Certified bond orders and charges of a C₁₂H₁₂ dianion with one hexagon in the Hubbard model

The neutral parent is C₁₂H₁₂, with the SMILES [CH2]C=CC([CH2])=Cc1ccccc1. Its 12 carbons, numbered in that order, have one π orbital each, and the 12 bonds are 1–2–3–4–5, 6–7–…–12, 4–6 and 7–12. The Hamiltonian is H = −t Σ hᵢⱼ + U Σ nᵢ↑nᵢ↓, where hᵢⱼ = Σσ (c†ᵢσ cⱼσ + h.c.) hops along a bond. Here t = 1 and U = 1, so energies are in units of t.

Consider the lowest state of this finite lattice model with 14 π electrons and total spin S = Sᶻ = 0, or the equal mixture if there are several. We bound its expectation values of 12 local operators X, such as h₁₂, n₅, n₉↑n₉↓ and S₁·S₂. A bond's order is ⟨hᵢⱼ⟩/2.

Bounds are rounded outwards (lower ones down, upper ones up). Ratios and percentages come from the printed numbers.

The Hückel levels are ±2.191, ±1.856, ±1.324, ±1 (twice) and 0 (twice), so 14 free electrons close a shell below a gap of 1.000. A Lanczos vector of spin 0 over 627,264 determinants shows that the lowest singlet has ⟨H⟩ ≤ −10.7547, against −10.5727 for the best determinant found, a correlation energy of 0.1820. So that singlet's ⟨X⟩ lies between the least and greatest values over all moments that obey its ceiling on ⟨H⟩, make ⟨A†B⟩ a positive semidefinite matrix, and have ⟨A†Z⟩ = 0 for Z = Σnᵢ − 14 and the total Sᶻ and S⁺. They are also invariant under spin rotations and the symmetry (8↔12, 9↔11). A and B run over 1, cᵢσ, nᵢ, nᵢ↑nᵢ↓, cᵢ↑cᵢ↓ and the spins Sᵢ and the families below, together with adjoints, spin-rotated images and i ↔ j.

level | added | moments | ⟨H⟩ ≥ | room under the ceiling | room/correlation energy | seconds for all X
1 | nᵢ↓cᵢ↑ on the 12 atoms | 496 | −10.8941 | 0.1394 | 77% | 5.4
2 | Sᶻᵢcⱼ↑ + S⁻ᵢcⱼ↓ on the 12 bonds | 964 | −10.8175 | 0.0628 | 35% | 28
3 | Sᶻᵢcₖ↑ + S⁻ᵢcₖ↓ on the 14 pairs i, k two bonds apart | 1811 | −10.7891 | 0.0344 | 19% | 130
4 | stationarity conditions, ⟨[H, A†B]⟩ = 0, true of any eigenstate, for A and B of the form cᵢ↑ or nᵢ↓cᵢ↑ | 1944 | −10.7887 | 0.0340 | 19% | 180

Each end of each interval on ⟨X⟩ has its own verified certificate.

X | free electrons | level 1 | level 2 | level 3 | level 4 | symmetry-averaged trial state
h₁₂ | 1.537 | [1.06, 1.82] | [1.22, 1.73] | [1.304, 1.671] | [1.417, 1.559] | 1.506
h₂₃ | 1.211 | [0.73, 1.57] | [0.90, 1.46] | [0.981, 1.393] | [1.128, 1.252] | 1.196
h₃₄ | 0.990 | [0.50, 1.38] | [0.67, 1.26] | [0.750, 1.185] | [0.899, 1.037] | 0.974
h₄₅ | 1.317 | [0.88, 1.68] | [1.05, 1.58] | [1.133, 1.520] | [1.265, 1.398] | 1.345
h₄₆ | 1.035 | [0.51, 1.39] | [0.67, 1.27] | [0.754, 1.193] | [0.901, 1.046] | 0.981
h₁₂ − h₃₄ | 0.547 | [0.00, 1.04] | [0.18, 0.86] | [0.275, 0.772] | [0.432, 0.603] | 0.532
n₅ | 1.517 | [0.98, 1.77] | [1.16, 1.66] | [1.235, 1.598] | [1.329, 1.495] | 1.427
n₉ | 1.000 | [0.84, 1.27] | [0.89, 1.17] | [0.926, 1.128] | [1.008, 1.053] | 1.022
n₅↑n₅↓ | 0.576 | [0.10, 0.78] | [0.25, 0.68] | [0.318, 0.624] | [0.373, 0.557] | 0.480
n₉↑n₉↓ | 0.250 | [0.11, 0.37] | [0.148, 0.309] | [0.168, 0.287] | [0.194, 0.258] | 0.228
S₁·S₂ | −0.222 | [−0.57, 0.57] | [−0.38, −0.14] | [−0.347, −0.172] | [−0.306, −0.193] | −0.259
S₃·S₄ | −0.092 | [−0.54, 0.54] | [−0.211, −0.014] | [−0.176, −0.037] | [−0.159, −0.051] | −0.101

Level 2 proves that bond 1–2 has a higher order than 3–4 and that atom 5 has a negative π charge. Level 4 proves that atom 9 has a negative π charge. No level proves that the interaction lowers ⟨n₉↑n₉↓⟩ or that the interaction lowers ⟨S₁·S₂⟩, as in the trial state. Subtracting level 4's intervals of h₁₂ and h₃₄ would give [0.380, 0.660], 1.64 times as wide as bounding the difference itself. Stationarity narrows the intervals by 22% for S₃·S₄ up to 78% for n₉.

A worse trial state raises the ceiling. At level 3 the interval for h₃₄ then grows like this:

ceiling raised by | room | interval | width/√room
0 | 0.0344 | [0.750, 1.185] | 2.3
0.03 | 0.0644 | [0.663, 1.257] | 2.3
0.1 | 0.1344 | [0.514, 1.371] | 2.3
0.5 | 0.5344 | [0.001, 1.685] | 2.3

From the first row to the third, the width goes as the room to the power 0.50, near the ½ expected if the least energy at fixed ⟨X⟩ is quadratic in ⟨X⟩.